Consistent marginals for the spin-½ Ising chain with a field along z and a field along x

Each site n ∈ ℤ has a spin Sₙ of length ½ (ħ = 1), and

H = Σₙ [SˣₙSˣₙ₊₁ − 0.5 Sᶻₙ − Sˣₙ].

Bound the ground-state energy per site, e, by requiring a cluster's density matrix to look translation invariant.

Gaps and percentages come from the printed, rounded numbers, unless stated otherwise.

On S₁S₂S₃, sharing each term equally among its copies gives

K = (1/2) (Sˣ₁Sˣ₂ + Sˣ₂Sˣ₃) − (1/6) (Sᶻ₁ + Sᶻ₂ + Sᶻ₃) − (1/3) (Sˣ₁ + Sˣ₂ + Sˣ₃),

whose translates add up to H. The lowest of the 8 levels of K is −0.483901. So e ≥ −0.48391 (bounds are verified and rounded outwards). Averaged over translations, the true state has the same reduced density matrix (marginal) on S₁S₂ and S₂S₃, and minimizing ⟨K⟩ under that condition raises the bound to −0.43091. To see what matters, each row below requires one more operator to have the same mean on all its copies in the cluster. Each was picked for its gain and simplicity, from up to 13 tried at that step.

operator | copies' means in the previous optimal density matrix | e ≥ | part of the full gain so far
Sˣₙ | 0.45, −0.26, 0.45 | −0.43501 | 92%
Sᶻₙ | 0.408, 0.382, 0.408 | −0.43091 | 100%

The multipliers of these conditions add terms that cancel between translates. Rounded, they give the certificate

K′ = 0.5 Sˣ₁Sˣ₂ + 0.5 Sˣ₂Sˣ₃ − 0.05 Sᶻ₁ − 0.4 Sᶻ₂ − 0.05 Sᶻ₃ − 0.2 Sˣ₁ − 0.6 Sˣ₂ − 0.2 Sˣ₃.

The lowest of the 8 levels of K′ is −0.4313. So e ≥ −0.4313. The last row's −0.43091 uses the multipliers before rounding, in a separate certificate.

On S₁…S₄, equal shares give −0.45061, and equal marginals on S₁S₂S₃ and S₂S₃S₄ give −0.42864.

operator | copies' means in the previous optimal density matrix | e ≥ | part of the full gain so far | lost if only this row is dropped (from unrounded values)
Sˣₙ | 0.38, 0.12, 0.12, 0.38 | −0.43286 | 81% | 30%
Sᶻₙ | 0.410, 0.386, 0.386, 0.410 | −0.42965 | 95% | 19%
SˣₙSˣₙ₊₁ | 0.016, 0.028, 0.016 | −0.42869 | 99.8% | 4%

Rounded, the multipliers of these conditions give

K″ = 0.25 Sˣ₁Sˣ₂ + 0.5 Sˣ₂Sˣ₃ + 0.25 Sˣ₃Sˣ₄ − 0.01 Sᶻ₁ − 0.24 Sᶻ₂ − 0.24 Sᶻ₃ − 0.01 Sᶻ₄ − 0.09 Sˣ₁ − 0.41 Sˣ₂ − 0.41 Sˣ₃ − 0.09 Sˣ₄.

The lowest of the 16 levels of K″ is −0.428774. So e ≥ −0.42878. The last row's −0.42869 uses the multipliers before rounding, and the full −0.42864 uses all the conditions, in separate certificates.

Matrix-product states of bond dimension χ give e ≤ −0.427973 (χ = 2) and −0.427975 (χ = 4 to 32). The best product state found has −0.410079, so the correlation energy is about 0.017896. The table's three lower bounds impose no condition, equal means for the terms of H, and equal marginals. The gap from the third to −0.427975 is given relative to the correlation energy.

cluster | states | no condition | terms of H | marginals | gap | time
S₁S₂ | 4 | −0.441 | −0.441 | −0.441 | 73% | 0.01 s
S₁S₂S₃ | 8 | −0.48391 | −0.43091 | −0.43091 | 16% | 0.02 s
S₁…S₄ | 16 | −0.45061 | −0.42869 | −0.42864 | 3.7% | 0.02 s
S₁…S₅ | 32 | −0.4502 | −0.42822 | −0.42808 | 0.59% | 0.04 s
S₁…S₆ | 64 | −0.444 | −0.428062 | −0.428037 | 0.35% | 0.1 s
S₁…S₇ | 128 | −0.442 | −0.428019 | −0.427986 | 0.061% | 3 s

Hence −0.427986 ≤ e ≤ −0.427975. The lower bound comes from the marginals on S₁…S₇, by a separate certificate that is not printed.

uncertified mean | optimum on 3 spins | on 7 | trial state
SˣₙSˣₙ₊₁ | 0.012 | 0.027 | 0.028
Sᶻₙ | 0.396 | 0.396 | 0.396
Sˣₙ | 0.245 | 0.257 | 0.258

The optimum has entropy under 0.01 bits on S₁S₂S₃ but 0.22 on S₁S₂, a drop that no translation-invariant state can have. On S₁…S₇ the drop is 0.062 bits.

With coefficient g on O = Sˣₙ, equal marginals within S₁…S₆ and freshly optimized trial states with χ ≤ 16 give:

g | e ≥ | e ≤ | product state | gap | ⟨O⟩ at the optimum | in the trial state
−0.25 | −0.3265 | −0.3231 | −0.3158 | 47% | 0.037 | 0.041
−0.5 | −0.3422 | −0.3401 | −0.3273 | 16% | 0.092 | 0.099
−1 | −0.428037 | −0.427975 | −0.410079 | 0.35% | 0.257 | 0.258
−1.5 | −0.593601 | −0.593600 | −0.590082 | 0.028% | 0.392 | 0.392
−2 | −0.807238 | −0.807237 | −0.806629 | 0.16% | 0.453 | 0.453